Raising a lower bound a few pairs of Majorana operators at a time: one C–C π bond and two lone pairs of the acetaldehyde enolate with its C2–O bond stretched to 1.75 Å

The acetaldehyde enolate (C₂H₃O⁻, SMILES C=C[O-], with its heavy atoms numbered from the left), with its C2–O bond stretched from 1.26 to 1.75 Å. It lies in the xy plane. Bond lengths in Å: C1–C2 1.35. We keep 6 electrons in 4 localized RHF/6-31G orbitals, and freeze the other 18. Filled in the mean field: 1 = pz(O), 2 = p(O), 3 = πz(C1–C2). Empty: 4 = πz*(C1–C2).

Let a_p and b_p remove an up and a down electron from orbital p, and E_pq = a_p†a_q + b_p†b_q. Then H = Σ h_pq E_pq + ½ Σ (pq|rs) (E_pq E_rs − δ_qr E_ps) is defined by these rounded integrals, with h_pq = h_qp and (pq|rs) = (qp|rs) = (rs|pq). Any others are set to zero. That can drop small repulsion integrals, apart from their mean field, which we add to h. With that and the rounding, this H is only a model of the active space. Energies are in millihartree.
h11 = −2578, h22 = −2594, h33 = −1465, h44 = −1319, h13 = −37, h14 = −190, h34 = 159
(11|11) = 722, (11|22) = 660, (11|33) = 218, (11|44) = 266, (22|22) = 741, (22|33) = 214, (22|44) = 259, (33|33) = 448, (33|44) = 446, (44|44) = 496
(12|12) = 36, (13|13) = 3, (14|14) = 23, (24|24) = 2, (34|34) = 129
(11|14) = 88, (11|34) = −48, (22|14) = 78, (22|34) = −46, (33|13) = −3, (33|14) = −33, (33|34) = 26, (44|13) = 6, (44|14) = −32, (44|34) = −34
(12|24) = 6, (13|14) = −2, (13|34) = −19

Number the spin orbitals so that c_p = a_p and c_(p+4) = b_p. Take the Majorana operators x_j = c_j† + c_j and w_j = c_j† − c_j, the second without its usual factor of i, to keep everything real. They all anticommute, and x_j† = x_j, w_j† = −w_j, x_j² = 1 and w_j² = −1. The occupation of spin orbital j is (1 − x_j w_j)/2. Then H is the average of this sum and its image under the exchange of up and down, j ↔ j + 4:
−5387.75 + 1104 x1w1 + 32.5 x1w3 + 110.5 x1w4 − 32.5 w1x3 − 110.5 w1x4 + 1109.5 x2w2 + 429 x3w3 − 62 x3w4 + 62 w3x4 + 177 x4w4 + 312 x1w1x2w2 + 107.5 x1w1x3w3 − 23 x1w1x3w4 + 23 x1w1w3x4 + 121.5 x1w1x4w4 + 180.5 x1w1x5w5 + 44 x1w4x5w5 − 44 w1x4x5w5 + 330 x1w1x6w6 + 109 x1w1x7w7 − 24 x1w1x7w8 + 24 x1w1w7x8 + 133 x1w1x8w8 + 36 x1x2w2w4 + 9 x1w2x5w6 − 18 x1w2w5x6 + 3 x1w2x6w8 − 3 x1w2w6x8 − 7 x1x3w3w4 + 3 x1w3x4w4 + 0.75 x1w3x5w7 − x1w4x5w7 − 1.5 x1w3w5x7 + w1x4x5w7 − 1.5 x1w3x7w7 − 9.5 x1w3x7w8 + 9.5 x1w3w7x8 + 3 x1w3x8w8 + 5.75 x1w4x5w8 + x1w4w5x7 − 11.5 x1w4w5x8 + 39 x1w4x6w6 − 16.5 x1w4x7w7 − 16 x1w4x8w8 − 36 w1x2w2x4 + 9 w1x2w5x6 − 3 w1x2x6w8 + 3 w1x2w6x8 + 7 w1x3w3x4 − 3 w1x3x4w4 + 0.75 w1x3w5x7 − w1x4w5x7 + 1.5 w1x3x7w7 + 9.5 w1x3x7w8 − 9.5 w1x3w7x8 − 3 w1x3x8w8 + 5.75 w1x4w5x8 − 39 w1x4x6w6 + 16.5 w1x4x7w7 + 16 w1x4x8w8 + 107 x2w2x3w3 − 23 x2w2x3w4 + 23 x2w2w3x4 + 128.5 x2w2x4w4 + 185.25 x2w2x6w6 + 107 x2w2x7w7 − 23 x2w2x7w8 + 23 x2w2w7x8 + 129.5 x2w2x8w8 + 0.5 x2w4x6w8 − x2w4w6x8 + 0.5 w2x4w6x8 + 158.5 x3w3x4w4 + 112 x3w3x7w7 + 13 x3w4x7w7 − 13 w3x4x7w7 + 223 x3w3x8w8 + 32.25 x3w4x7w8 − 64.5 x3w4w7x8 − 17 x3w4x8w8 + 32.25 w3x4w7x8 + 17 w3x4x8w8 + 124 x4w4x8w8

E₀ is the lowest energy of this finite-basis H for N↑ = 3 up and N↓ = 3 down electrons. ⟨H⟩ is linear in the moments, the expectation values of products of Majorana operators. As H is real, we can take the state to be real. Then products that are minus their own adjoint have moment zero, and so do those that change N↑ by an odd number. We also average the state over the exchange, so that images have the same moment. Minimizing ⟨H⟩ over all values of the moments that meet a chosen set of necessary conditions is a semidefinite program, and gives a lower bound (the moment or sum-of-squares hierarchy, or bootstrap).

The conditions that we impose are:
- Box bounds: every moment is within ±1.
- The square O†O has ⟨O†O⟩ ≥ 0 for every real combination O of the operators in a chosen basis, so that their moment matrix ⟨A†B⟩ is positive semidefinite. The basis can hold 1 and any product of two Majorana operators. The matrix has two blocks: mixed, for those that change N↑ by one, and same-spin, for the others. A moment enters the program when it first appears in H or in a condition, so a larger basis can bring new unknowns. So we test a candidate on the known part of its matrix, leaving out the operators whose products with it are new moments.
- Sum rules: ⟨(2N↑ − 6)P⟩ = ⟨(2N↓ − 6)P⟩ = 0 for every operator P that the basis can hold, where 2N↑ = 4 − x1w1 − x2w2 − x3w3 − x4w4 and 2N↓ = 4 − x5w5 − x6w6 − x7w7 − x8w8.

This H is small enough to diagonalize, so we do that first. To make a trial state, we take the main kets of the exact lowest state, and optimize and round their amplitudes. This trial state, which we don't normalize, gives an upper bound. Its kets give the occupations of the spin orbitals, whose creators stand in that order.
ψ = 100|11101110⟩ − 19|11011101⟩ − 2|11011110⟩ − 2|11101101⟩ − 2|01110111⟩
Its energy is U ≈ −7097.805, and its correlation energy, counted from its first ket, is 25. By the gap we mean U minus the lower bound, and by a gain or loss a rise or fall of the lower bound. We also use E₀ to judge our progress and decide when to stop.

We start with these operators in the basis:
Block same-spin: all but x5x6, x5w6, x5x7, x5w7, x5x8, x5w8, w5x6, w5w6, w5x7, w5w7, w5x8, w5w8, x6x7, x6w7, x6x8, x6w8, w6x7, w6w7, w6x8, w6w8, x7x8, x7w8, w7x8 and w7w8
The bound is then −7322.4.

At each step we look for single operators or small groups that would rule out the current minimizer, and shortlist them, mainly by cheap estimates that use ψ. We try each candidate by solving again, and keep the one that raises the bound most per operator. Those that we show or work through are picked afterwards: the winner, and a sample that favours large gains and violations. Choices are made before rounding, and ties or very near ties are broken arbitrarily. Gains, losses and computed bounds follow from the rounded gaps, so a very small gain or loss shows as zero. Moments, matrix entries, weights and other diagnostics are each rounded from unrounded values, so they can disagree in the last digits, or show as zero when small. Numbers are computed in floating point unless they are called proved. Proved bounds are rounded outwards, and the windows between them come from the printed numbers, as do percentages. By the minimizer we mean the optimal moments, taken near their analytic centre if they aren't unique.

In tables, O combines the new operators, and perhaps some already in the basis, so that its square has a negative average at the minimizer.

Steps 1 to 8, showing only what we keep:
step | gap | add | O | ⟨O†O⟩ | in ψ | gain
1 | 224.6 | x7w8 | x1w3 − w1x3 − x7w8 | −2.8 | 1.1 | 98.8
2 | 125.8 | w7x8 | x1w3 − w1x3 + w7x8 | −2.7 | 1.1 | 39.4
3 | 86.4 | x5w6 | x1w2 − w1x2 + x5w6 | −2.9 | 1.0 | 28.9
4 | 57.5 | w5x6 | w5x6 + 0.6 w1x2 + 0.6 w2x4 − 0.6 x5w6 | −1.6 | 0.88 | 18.6
5 | 38.9 | x5w8 | x5w8 − 0.9 x1w3 + 0.9 w1x3 | −2.3 | 1.1 | 17.8
6 | 21.05 | w5x8 | x1w3 − w1x3 + w5x8 | −2.7 | 1.1 | 5.94
7 | 15.11 | x5w7 | x1w3 − w1x3 + x5w7 | −2.7 | 1.2 | 2.71
8 | 12.40 | w5x7 | w1x3 + 0.7 x1x3 + 0.7 w5x7 | −0.74 | 0.59 | 1.35

The dual solution is a certificate: it writes ⟨H⟩ as the bound plus nonnegative terms, such as weighted squares. A term's slack is its value in ψ, so the slacks add up to the gap and show where the bound, or ψ, falls short. In a tight certificate, an operator's square can therefore have a large weight only if the operator nearly annihilates ψ. A certificate's split into squares isn't unique, so squares that we quote in different places can come from different splits. If a square averages to −v at the minimizer, forcing it up to zero should raise the bound by about kv²/2, where k is its stiffness. A new operator often gains more than that, since it allows other squares too. One extra solve gives the stiffness of every square: 1/k = gᵀ(∇²Φ)⁻¹g, where g is the gradient of that average with respect to the independent moments, and Φ = −μ Σ log det is the interior-point solver's barrier, summed over the blocks and scalar inequalities, at the central path's point with μ = gap/200.

Step 9. The gap is 11.05. We try 12 candidates, and show 7.
Terms with most slack, taking at most one from each block: the square of x3w3 + 0.99 x7w7 + 0.88 x4w4 + 0.87 x8w8 + … with weight 68 has 5.2.
The off-diagonal moments that lower the minimizer's energy most, relative to ψ, are ⟨x1w4w5x8⟩ = 0.32 (0.04 in ψ; coefficient −11.5 in ⟨H⟩, counting every term with this moment), ⟨x3w4w7x8⟩ = 0.399 (0.366 in ψ; coefficient −64.5 in ⟨H⟩), ⟨x1w4x5w5⟩ = −0.04 (0.00 in ψ; coefficient 44 in ⟨H⟩) and ⟨w1x4x5w5⟩ = 0.04 (0.00 in ψ; coefficient −44 in ⟨H⟩).
add | lowest eigenvector of the enlarged matrix | eigenvalue −v | eigenvector's square in ψ | k | kv²/2 | gain
x6w8 | 0.6 x6w8 + 0.5 x2w4 − 0.5 w2x4 − 0.3 x2x4 + … | −0.68 | 0.38 | 14 | 3.2 | 1.35
w6x8 | 0.6 w6x8 − 0.5 x2w4 + 0.5 w2x4 + 0.3 x2x4 + … | −0.68 | 0.38 | 14 | 3.2 | 1.35
x2x6, x2w6, w4x8 | 0.7 x2w6 + 0.5 w4x8 + 0.5 x2x6 | −0.41 | 0.30 | 38 | 3.2 | 0.89
x2x6, x2w6, w4w8 | 0.7 x2x6 + 0.5 w4w8 + 0.5 x2w6 | −0.41 | 0.30 | 10 | 0.84 | 0.45
x2x6, w2x6, w4w8 | 0.7 x2x6 + 0.5 w4w8 + 0.5 w2x6 | −0.41 | 0.30 | 10 | 0.84 | 0.45
x2x8, w2x8, w4w6 | 0.7 x2x8 + 0.5 w4w6 + 0.5 w2x8 | −0.41 | 0.30 | 38 | 3.2 | 0.89
w2w8, x4x6, x4w6 | 0.7 x4x6 + 0.5 w2w8 + 0.5 x4w6 | −0.41 | 0.30 | 38 | 3.2 | 0.89
We keep x6w8.

Step 10. The gap is 9.70. We try 13 candidates, and show 6.
Gains from some candidates: w6x8 → 0.44; x2w6, w2w6 and x4x8 → 0.43; x2x8, w2x8 and x4w6 → 0.43; w2x6, w2w6 and x4x8 → 0.43; w2w6, x4x8 and x4w8 → 0.23; w2x8, x4w6 and w4w6 → 0.23.
A larger group can help where its members can't. So when progress is slow, we may also add many of a block's operators at once, and repeatedly drop those that the certificate needs least. Of the groups along the way that are small enough for one step (never over 14) and keep over 15% of the gain that the pruning starts with, we take the one that gains most per operator. Blocks that lack fewer than four operators are left out. A dash means that the operators added gain too little to be worth pruning, or that pruning left no such group. In block mixed the pruning starts from only 40 of the missing operators.
block | missing operators | gain from all | group left by pruning | its gain | per operator
same-spin | 15 | 0.45 | – | – | –
mixed | 64 | 9.56 | x1x5, x1w5, w1x5, w1w5 | 2.49 | 0.62
We keep x1x5, x1w5, w1x5 and w1w5.

Step 11. The gap is 7.21. We try 24 candidates, and show 8.
Terms with most slack: the square of x3w3 + 0.82 x7w7 + 0.66 x3w4 + 0.81 + … with weight 39 has 3.6.
(a) The minimizer has ⟨x1w4w5x8⟩ = 0.206 (0.04 in ψ; coefficient −11.5 in ⟨H⟩), ⟨x1w1x5w5⟩ = 0.951 (1.00 in ψ) and ⟨x1w1⟩ = −0.975. For O = w1x5 + 0.5 x1x5 + 0.5 w1w5 + 0.2 x4w8,
⟨O†O⟩ = 1.54 + 2⟨x1w1⟩ − 0.4⟨x1w4w5x8⟩ + 0.5⟨x1w1x5w5⟩ = 1.5400 − 1.9500 − 0.0824 + 0.4755 = −0.0169, against 0.026 in ψ.
Adding x4w8 would bring in the new moment ⟨w1w4x5x8⟩, and give the enlarged matrix the lowest eigenvalue −0.012, whose eigenvector's square has stiffness 9600, which suggests a gain of 0.69. It gains 0.54.
(b) The minimizer has ⟨w2x4w6x8⟩ = −1 (0.00 in ψ; coefficient 0.5 in ⟨H⟩) and ⟨x2w2⟩ = −0.98. For O = w2x4 + 0.7 x2x4 + 0.7 w6x8,
⟨O†O⟩ = 1.98 + 1.4⟨x2w2⟩ + 1.4⟨w2x4w6x8⟩ = 1.98 − 1.37 − 1.40 = −0.79, against 0.58 in ψ.
Adding w6x8 would bring in the new moments ⟨w2x4x6w7⟩ and ⟨w2x4w6x7⟩, and give eigenvalue −0.53 and stiffness 11, so we expect 1.5. It gains 0.42.
Gains from other candidates: x6w7 and w6x7 → 0.00; x2x8, w2x8 and x4w6 → 0.41; w2x6, w2w6 and x4x8 → 0.96; w2w6, x4x8 and x4w8 → 1.44; w4x8 → 0.54; w4w8 → 0.54.
We keep x4w8.

Step 12. The gap is 6.67. We try 31 candidates, and show 6.
Off the diagonal, the energy is lowered most by ⟨x3w4w7x8⟩ = 0.41 (0.37 in ψ; coefficient −64.5 in ⟨H⟩), ⟨x1w4x5w5⟩ = −0.04 (0.00 in ψ; coefficient 44 in ⟨H⟩), ⟨w1x4x5w5⟩ = 0.04 (0.00 in ψ; coefficient −44 in ⟨H⟩) and ⟨x1w4w5x8⟩ = 0.15 (0.04 in ψ; coefficient −11.5 in ⟨H⟩).
The minimizer has ⟨w2x4w6x8⟩ = −1 (0.00 in ψ; coefficient 0.5 in ⟨H⟩) and ⟨x2w2⟩ = −0.98. For O = w2w6 + 0.7 x2w6 + 0.7 x4x8,
⟨O†O⟩ = 1.98 + 1.4⟨x2w2⟩ + 1.4⟨w2x4w6x8⟩ = 1.98 − 1.37 − 1.40 = −0.79, against 0.58 in ψ.
Adding x2w6, w2w6 and x4x8 would bring in 4 new moments, and give eigenvalue −0.40 and stiffness 16, so we expect 1.3. They gain 1.03, and separately they gain 0.00, 0.00 and 0.51.
Other candidates:
add | eigenvector | −v | in ψ | k | kv²/2 | gain
x5x8 | 0.5 w1w4 − 0.5 x5x8 + 0.4 x1w4 − 0.4 w5x8 + … | −0.16 | 0.010 | 230 | 2.9 | 0.86
w6x8 | 0.7 w2x4 + 0.6 w6x8 + 0.3 x2x4 + 0.3 x6w8 + … | −0.53 | 0.16 | 11 | 1.5 | 0.42
w2w6, x4x8 | 0.7 x4x8 + 0.5 w2w6 − 0.5 x4w8 + 0.2 x1w5 + … | −0.35 | 0.34 | 17 | 1.0 | 0.90
w2w6, x4x8, w4x8 | 0.7 x4x8 + 0.5 w2w6 − 0.3 x4w8 − 0.3 w4x8 | −0.45 | 0.33 | 15 | 1.5 | 1.40
w4w8 | 0.6 x1w5 − 0.5 x4w8 + 0.4 w4w8 + 0.4 x1x5 + … | −0.10 | 0.029 | 310 | 1.6 | 0.51
We keep x5x8. To see why x5x8 and w5x8 go together, note that x5x8|11101110⟩ = −w5x8|11101110⟩. So this ket of ψ is annihilated by x5x8 + w5x8. Its square averages to 0.002 in ψ, against 1.0 for x5x8 alone. The new certificate has x5x8 in the square of x7w7 + 0.95 x8w8 + 0.74 x3w3 + 0.68 x5w5 + 0.64 w5x8 + 0.63 x5x8 + …, with weight 27, and its cross terms with x5x8 supply −23 of the coefficient −110.5 of ⟨w1x4⟩ in ⟨H⟩.

Step 13. The gap is 5.81. We try 28 candidates, and show 7.
(a) The minimizer has ⟨x3w3x7w7⟩ = 0.66 (1.00 in ψ), ⟨x3w3⟩ = −0.91 and ⟨x3w4w7x8⟩ = 0.41. For O = w3x7 + 0.5 x3x7 + 0.5 w3w7 + 0.4 x4w8,
⟨O†O⟩ = 1.66 + 2⟨x3w3⟩ − 0.8⟨x3w4w7x8⟩ + 0.5⟨x3w3x7w7⟩ = 1.660 − 1.820 − 0.328 + 0.330 = −0.158, against 0.008 in ψ.
Adding x3x7, w3x7 and w3w7 would bring in the new moments ⟨x1x3x5x7⟩, ⟨w1w3x5x7⟩ and ⟨w1w3w5w7⟩, and give eigenvalue −0.10 and stiffness 1800, so we expect 9.0, except that a gain can't exceed the gap. They gain 3.08, though none of them helps alone.
(b) The minimizer has ⟨w2x4w6x8⟩ = −1 (0.00 in ψ; coefficient 0.5 in ⟨H⟩) and ⟨x2w2⟩ = −0.98. For O = w2x4 + 0.7 x2x4 + 0.7 w6x8,
⟨O†O⟩ = 1.98 + 1.4⟨x2w2⟩ + 1.4⟨w2x4w6x8⟩ = 1.98 − 1.37 − 1.40 = −0.79, against 0.58 in ψ.
Adding w6x8 would bring in the new moments ⟨w2x4x6w7⟩ and ⟨w2x4w6x7⟩, and give eigenvalue −0.53 and stiffness 13, so we expect 1.8. It gains 0.40.
Gains from other candidates: w2x6, w2w6 and x4x8 → 0.75; w2w6 and x4x8 → 0.35; x3x7, w4x8 and w4w8 → 2.77; w3x7, x4x8 and w4w8 → 2.76; w3w7, x4x8 and w4x8 → 2.78.
We keep x3x7, w3x7 and w3w7. Note that x3x7|11101110⟩ = −w3x7|11101110⟩. So this ket of ψ is annihilated by x3x7 + w3x7. Its square averages to 0.14 in ψ, against 1.0 for x3x7 alone. The new certificate has x3x7 in the square of w3x7 + 0.47 x3x7 + 0.47 w3w7 + 0.37 x4w8 + …, with weight 59.

Step 14. The gap is 2.727. We try 30 candidates, and show 6.
Terms with most slack: the square of x3w3 + 0.99 x4w4 + 0.96 x8w8 + 0.96 x7w7 + … with weight 95 has 1.0; 0.50(1 + ⟨w2x4w6x8⟩) has 0.5.
(a) The minimizer has ⟨w2x4w6x8⟩ = −1 (0.00 in ψ; coefficient 0.5 in ⟨H⟩) and ⟨x4w4⟩ = 0.88. For O = x4x8 + 0.7 w2w6 − 0.7 x4w8,
⟨O†O⟩ = 1.98 + 1.4⟨w2x4w6x8⟩ − 1.4⟨x4w4⟩ = 1.98 − 1.40 − 1.23 = −0.65, against 0.68 in ψ.
Adding w2w6 and x4x8 would bring in 4 new moments, and give eigenvalue −0.36 and stiffness 37, so we expect 2.4. They gain 0.373, and separately they gain 0.000 and 0.014.
(b) The minimizer has ⟨x2w2⟩ = −0.97. For O = w2x4 + 0.7 x2x4 + 0.7 w6x8,
⟨O†O⟩ = 1.98 + 1.4⟨x2w2⟩ + 1.4⟨w2x4w6x8⟩ = 1.98 − 1.36 − 1.40 = −0.78, against 0.58 in ψ.
Adding w6x8 would bring in the new moments ⟨w2x4x6w7⟩ and ⟨w2x4w6x7⟩, and give eigenvalue −0.52 and stiffness 25, so we expect 3.4, except that a gain can't exceed the gap. It gains 0.397.
Gains from other candidates: x2w6, w2w6 and x4x8 → 0.564; x2x8, w2x8 and x4w6 → 0.386; w2x6, w2w6 and x4x8 → 0.727; w2x8, x4x6 and x4w6 → 0.386.
We keep w6x8.

Step 15. The gap is 2.330. We try 31 candidates, and show 9.
Off the diagonal, the energy is lowered most by ⟨x1w4w5x8⟩ = 0.11 (0.04 in ψ; coefficient −11.5 in ⟨H⟩), ⟨x3w4x8w8⟩ = 0.076 (0.046 in ψ; coefficient −17 in ⟨H⟩) and ⟨w3x4x8w8⟩ = −0.076 (−0.046 in ψ; coefficient 17 in ⟨H⟩).
add | eigenvector | −v | in ψ | k | kv²/2 | gain
x5x7 | 0.5 x5x7 + 0.4 x1x3 + 0.3 w5x8 + 0.3 x5x8 + … | −0.0067 | 0.0061 | 1000 | 0.022 | 0.078
w5w7 | 0.5 w5w7 + 0.4 w1w3 − 0.3 w5x8 − 0.3 x5x8 + … | −0.0067 | 0.0061 | 1000 | 0.022 | 0.078
x2x6, w2x6 | 0.5 w2x6 + 0.5 x2x6 + 0.5 x1w5 + 0.5 w1w5 + … | −0.026 | 0.022 | 1800 | 0.61 | 0.317
w2x6, w2w6 | 0.5 w2x6 + 0.5 w2w6 + 0.5 x1w5 + 0.5 x1x5 + … | −0.026 | 0.022 | 1800 | 0.61 | 0.317
x3w8 | 0.8 w3x7 + 0.4 w3w7 + 0.3 x3x7 + 0.05 x3w8 + … | −0.0026 | 0.0011 | 65000 | 0.22 | 0.208
w3x8, x4x7, x4w7 | 0.5 x4w7 + 0.4 x4x7 − 0.3 x1x5 + 0.3 w3x7 + … | −0.031 | 0.0029 | 680 | 0.33 | 0.637
w3w8, x4x7, x4w7 | 0.5 x4x7 + 0.5 x4w7 + 0.4 w3x7 − 0.4 x1x5 + … | −0.028 | 0.0015 | 1000 | 0.39 | 0.618
x4w7 | 0.8 w3x7 + 0.4 x3x7 + 0.3 w3w7 + 0.05 x4w7 + … | −0.0027 | 0.0015 | 60000 | 0.22 | 0.211
w4w7 | 0.8 w3x7 + 0.4 x3x7 + 0.3 w3w7 + 0.03 w4w7 + … | −0.0011 | 0.0010 | 140000 | 0.085 | 0.090
We keep w3x8, x4x7 and x4w7.

Step 16. The gap is 1.693. We try 30 candidates, and show 7.
Terms with most slack: the square of x3w3 + 0.95 x8w8 + 0.91 x4w4 + 0.85 x7w7 + … with weight 104 has 0.93; the square of w1x5 + 0.97 x1x5 + 0.96 w1w5 + 0.95 x1w5 + … with weight 20 has 0.31.
Off the diagonal, the energy is lowered most by ⟨x1w4w5x8⟩ = 0.10 (0.04 in ψ; coefficient −11.5 in ⟨H⟩), ⟨x1w4x5w8⟩ = −0.10 (−0.04 in ψ; coefficient 5.75 in ⟨H⟩) and ⟨w1x4w5x8⟩ = −0.10 (−0.04 in ψ; coefficient 5.75 in ⟨H⟩).
add | eigenvector | −v | in ψ | k | kv²/2 | gain
w5w7 | 0.4 w5w7 + 0.3 x5w7 − 0.3 x1x3 − 0.3 w5x8 + … | −0.0031 | 0.0026 | 4000 | 0.019 | 0.041
x1x8, x4x5, x4w5 | 0.4 x4x5 + 0.4 x4w5 + 0.4 w1x5 + 0.4 w1w5 + … | −0.0054 | 0.0015 | 4000 | 0.058 | 0.106
x1w8, x4x5, x4w5 | 0.4 x4w5 + 0.4 x4x5 + 0.4 w1w5 + 0.4 w1x5 + … | −0.0054 | 0.0015 | 3900 | 0.057 | 0.104
x2x6, w2x6 | 0.5 w2x6 + 0.5 x2x6 + 0.5 x1w5 + 0.5 w1w5 + … | −0.024 | 0.020 | 2200 | 0.63 | 0.306
x2x6, w2x6, w2w6 | 0.8 w2x6 + 0.4 x2x6 + 0.4 w2w6 + 0.2 x4w8 + … | −0.027 | 0.032 | 940 | 0.34 | 0.332
w2x6, w2w6 | 0.5 w2x6 + 0.5 w2w6 + 0.5 x1w5 + 0.5 x1x5 + … | −0.024 | 0.020 | 700 | 0.20 | 0.307
w4x8 | 0.5 x1x5 + 0.5 x1w5 + 0.4 w1x5 + 0.06 w4x8 + … | −0.00092 | 0.0048 | 170000 | 0.072 | 0.060
We keep w2x6 and w2w6. Note that w2x6|11101110⟩ = −w2w6|11101110⟩. So this ket of ψ is annihilated by w2x6 + w2w6. Its square averages to 0 in ψ, against 1.0 for w2x6 alone. The new certificate has w2x6 in the square of x1w5 + 0.98 x1x5 + 0.5 w2x6 + 0.49 w2w6 + …, with weight 11, and its cross terms with w2x6 supply −11 of the coefficient −18 of ⟨x1w2w5x6⟩ in ⟨H⟩.

Step 17. The gap is 1.386. We try 30 candidates, and show 9.
The minimizer has ⟨x2w2x6w6⟩ = 0.924 (1.00 in ψ) and ⟨x2w2⟩ = −0.977. For O = x2x6 + x2w6 + w2x6 + w2w6,
⟨O†O⟩ = 4 + 8⟨x2w2⟩ + 4⟨x2w2x6w6⟩ = 4.000 − 7.816 + 3.696 = −0.120, against 0 in ψ.
Adding x2x6 and x2w6 would bring in 6 new moments, and give eigenvalue −0.030 and stiffness 450, so we expect 0.20. They gain 0.549, and separately they gain 0.025 and 0.018.
Gains from other candidates: x5x6 → 0.002; x5x7 → 0.040; w5w6 → 0.015; w5w7 → 0.041; x1w8, w1w8 and x4w5 → 0.120; x2x6 → 0.025; x4x8 → 0.010; w4x8 → 0.043.
We keep x2x6 and x2w6. Note that x2x6|11101110⟩ = −w2x6|11101110⟩. So this ket of ψ is annihilated by x2x6 + w2x6. Its square averages to 0 in ψ, against 1.0 for x2x6 alone. The new certificate has x2x6 in the square of x2x6 + w2x6 + 0.94 x2w6 + 0.06 w1w5 + …, with weight 20, and its cross terms with x2x6 supply 2.6 of the coefficient 9 of ⟨w1x2w5x6⟩ in ⟨H⟩.

Steps 18 to 20, showing only what we keep:
step | gap | add | O | ⟨O†O⟩ | in ψ | gain
18 | 0.837 | w4x5, w4w5 | x4w7 + 0.9 x4x7 + 0.7 w4x5 + 0.7 w4w5 + 0.4 w3x8 | −0.013 | 0.0050 | 0.353
19 | 0.484 | x4x5, x4w5 | x4x5 + x4w5 − w4x5 − w4w5 | −0.050 | 0.0062 | 0.232
20 | 0.252 | w1x8 | x4x5 + x4w5 − w4x5 − w4w5 + 0.1 w1x8 − 0.04 w3x8 | −0.0039 | 0.0023 | 0.074

With 31 operators added, the bound is −7097.983 and the gap is 0.178. We stop here, because little is left to gain in this way.

Gains from completing one block: same-spin → 0.016; mixed → 0.043.
Putting every allowed operator into the basis would leave a gap of 0.135.

To see which of the first 18 choices still matter, we take each out of the final basis in turn:
operators | gain when added | loss if removed now
x7w8 | 98.8 | 21.71
w7x8 | 39.4 | 0.008
x5w6 | 28.9 | 0.001
w5x6 | 18.6 | 0.001
x5w8 | 17.8 | 5.59
w5x8 | 5.94 | 0.116
x5w7 | 2.71 | 0.011
w5x7 | 1.35 | 0.010
x6w8 | 1.35 | 0.498
x1x5, x1w5, w1x5, w1w5 | 2.49 | 0.910
x4w8 | 0.54 | 4.66
x5x8 | 0.86 | 0.863
x3x7, w3x7, w3w7 | 3.08 | 3.52
w6x8 | 0.397 | 0.498
w3x8, x4x7, x4w7 | 0.637 | 0.326
w2x6, w2w6 | 0.307 | 0.684
x2x6, x2w6 | 0.549 | 0.355
w4x5, w4w5 | 0.353 | 0.209

The sum-of-squares certificate for the conditions that we chose, rounded to rational numbers and verified in exact arithmetic, proves E₀ ≥ −7097.983. These are some of its main squares:
weight | operator | slack
281 | x5w5 − 0.84 x1w1 + 0.67 x7w7 + 0.62 x8w8 + … | 0.060
119 | w3x7 + 0.51 w3w7 + 0.42 x3x7 + 0.36 x4w8 + … | 0.007
95 | w2w6 + 0.97 w2x6 + 0.8 x2w6 + 0.76 x2x6 + … | 0.001
60 | w1w5 + 0.99 w1x5 + 0.93 x1w5 + 0.93 x1x5 + … | 0.041
59 | w3x4 + 0.96 x3x4 − 0.25 x4w4 − 0.21 x7w7 + … | 0.037
6.9 | x2w6 − 0.93 x1w5 + 0.9 x2x6 − 0.86 x1x5 + … | 0.004
Note that x5w5|11101110⟩ = x1w1|11101110⟩. So this ket of ψ is annihilated by x5w5 − x1w1. Its square averages to 0 in ψ, against 1.0 for x5w5 alone.

With the trial state, we have proved −7097.983 ≤ E₀ ≤ −7097.805, a window of 0.178, or 0.71% of ψ's correlation energy. Our earlier diagonalization gave E₀ ≈ −7097.940, so the lower bound is off by 0.043 and the upper by 0.135.